The equation of state of the spinless t–V model on a chain with triangles, 7-rings and four sites per cell

Spinless fermions move on an infinite one-dimensional lattice with sites A, B, C and D in each cell. Each cell's bonds, with the far end's cell offset in brackets, are of four types:
  α: B–C, C–D
  β: B–D
  γ: A–B(1), D–A(1)
  δ: B–D(1)
Coordination numbers are 2 for A and C, and 4 for B and D.

  H = Σ_bonds [−t T_ij + V n_i n_j],

with T_ij = c†_i c_j + h.c. and n_i = c†_i c_i. Here t = 1 and V = 6. Let e(n) be the ground-state energy per site at n fermions per site. What do bounds on it prove about the chemical potential, the charge gap at n = 3/4 and phase separation?

Bounds are rounded outwards (lower ones down, upper ones up), and the lines' intercepts down. Percentages come from the printed numbers.

Lower bounds come from Anderson's argument. In a symmetry-averaged state equivalent terms have equal means, so one cell of H − μ Σ n_i has the same mean as any cluster operator h with the same total coefficient for each type of term. That mean is at least the lowest level of h over all particle numbers. The equivalent sites are B ~ D. The coefficients are optimized on the sites B0 B1 C1 D1 A2 B3, and then on B0 C0 D0 A1 B1 C1 D1 A2 B2 C2 D2 B3 D3, in 3 s a point. Sites are named by position, so B1 is site B of cell 1. Upper bounds are from matrix-product states of bond dimension up to 56. The gap between the two is given relative to the energy that the upper bound gains over uncorrelated sites, filled at random.

At n = 3/4, with sites numbered from 1 as listed, the coefficients on six sites, at μ = 18.49, round to
  h = −0.91 T_23 − 1.09 T_34 − T_24 − 1.32 T_45 − 0.68 T_56 − T_14 + 4.5 n_2 n_3 + 7.5 n_3 n_4 + 6 n_2 n_4 + 3.97 n_4 n_5 + 8.03 n_5 n_6 + 6 n_1 n_4 − 18.49 n_5 − 3.2 n_1 − 7.73 n_2 − 18.02 n_4 − 8.03 n_6 − 18.49 n_3.
With 0, 1, 2, … fermions the lowest levels are about 0.00, −20.12, −37.59, −44.177, −44.186, −44.184, −37.96. The proved minimum gives e ≥ [−44.1856 + 18.49 × 3]/4 = 2.8211. A separate certificate, not shown, has less rounded coefficients, and its own minimum over all particle numbers gives 2.8222.

The table's other lower bounds, including all those on 13 sites, come from separate certificates that are not shown. Unless stated otherwise, what follows uses the better lower bound in each row. Each certificate holds at every density, as a line of slope μ below e(n).
n | lower bound, 6 sites | lower bound, 13 sites | upper bound | uncorrelated sites | gap | the better bound's line
1/8 | −0.4046 | −0.3485 | −0.3347 | 0.1406 | 2.9% | −0.0814 − 2.137n
1/4 | −0.5895 | −0.5368 | −0.4980 | 0.5625 | 3.7% | −0.3056 − 0.925n
3/8 | −0.4599 | −0.4450 | −0.3887 | 1.2656 | 3.4% | −1.1174 + 1.793n
1/2 | −0.1752 | −0.1736 | −0.1704 | 2.2500 | 0.13% | −3.2361 + 6.125n
5/8 | 1.0759 | 1.1241 | 1.1871 | 3.5156 | 2.7% | −6.3091 + 11.893n
3/4 | 2.8222 | 2.8730 | 2.8849 | 5.0625 | 0.55% | −11.506 + 19.172n
7/8 | 5.7323 | 5.7658 | 5.7764 | 6.8906 | 0.95% | −16.5231 + 25.473n
Exactly, e(0) = 0 and e(1) = 9.

Since e is convex, its slopes on either side of n lie between those of any chords to a lower and a higher density. The best chords give:
  n = 1/8: μ ≥ (−0.3485 − 0)/0.125 ≥ −2.79 and μ ≤ (−0.4980 + 0.3485)/0.125 ≤ −1.19
  n = 1/4: μ ≥ (−0.5368 + 0.3347)/0.125 ≥ −1.62 and μ ≤ (−0.3887 + 0.5368)/0.125 ≤ 1.19
  n = 3/8: μ ≥ (−0.4450 + 0.4980)/0.125 ≥ 0.42 and μ ≤ (−0.1704 + 0.4450)/0.125 ≤ 2.20
  n = 1/2: μ ≥ (−0.1736 + 0.3887)/0.125 ≥ 1.72 and μ ≤ (1.1871 + 0.1736)/0.125 ≤ 10.89
  n = 5/8: μ ≥ (1.1241 + 0.1704)/0.125 ≥ 10.35 and μ ≤ (2.8849 − 1.1241)/0.125 ≤ 14.09
  n = 3/4: μ ≥ (2.8730 − 1.1871)/0.125 ≥ 13.48 and μ ≤ (5.7764 − 2.8730)/0.125 ≤ 23.23
  n = 7/8: μ ≥ (5.7658 − 2.8849)/0.125 ≥ 23.04 and μ ≤ (9 − 5.7658)/0.125 ≤ 25.88
The charge gap at n = 3/4, the jump of the slope, is at most 23.23 − 13.48 = 9.75. Chords cannot show that it is positive.

If two densities coexist, e is linear between them. That rules out these pairs, and any that enclose them:
  0 and 1/4: mixed with weights 1/2 and 1/2, they have energy at least −0.2684, but e(1/8) ≤ −0.3347;
  1/8 and 3/8: mixed with weights 1/2 and 1/2, they have energy at least −0.3968, but e(1/4) ≤ −0.4980;
  1/4 and 1/2: mixed with weights 1/2 and 1/2, they have energy at least −0.3552, but e(3/8) ≤ −0.3887;
  3/8 and 5/8: mixed with weights 1/2 and 1/2, they have energy at least 0.3395, but e(1/2) ≤ −0.1704;
  1/2 and 3/4: mixed with weights 1/2 and 1/2, they have energy at least 1.3497, but e(5/8) ≤ 1.1871;
  5/8 and 7/8: mixed with weights 1/2 and 1/2, they have energy at least 3.4449, but e(3/4) ≤ 2.8849;
  3/4 and 1: mixed with weights 1/2 and 1/2, they have energy at least 5.9365, but e(7/8) ≤ 5.7764.

At a given μ the density minimizes e − μn. A line a + sn and a trial value Φ of e − μn then require a + (s − μ)n ≤ Φ.
  At μ = 3.5 the state with n = 1/2 reaches −1.9204, so n ≥ (−1.9204 + 1.1174)/(1.793 − 3.5) ≥ 0.47 and n ≤ (−1.9204 + 3.2361)/(6.125 − 3.5) ≤ 0.51.
  At μ = 9 the state with n = 1/2 reaches −4.6704, so n ≥ (−4.6704 + 3.2361)/(6.125 − 9) ≥ 0.49 and n ≤ (−4.6704 + 6.3091)/(11.893 − 9) ≤ 0.57.
  At μ = 14.5 the state with n = 3/4 reaches −7.9901, so n ≥ (−7.9901 + 6.3091)/(11.893 − 14.5) ≥ 0.64 and n ≤ (−7.9901 + 11.5060)/(19.172 − 14.5) ≤ 0.76.
  At μ = 20 the state with n = 3/4 reaches −12.1151, so n ≥ (−12.1151 + 11.5060)/(19.172 − 20) ≥ 0.73 and n ≤ (−12.1151 + 16.5231)/(25.473 − 20) ≤ 0.81.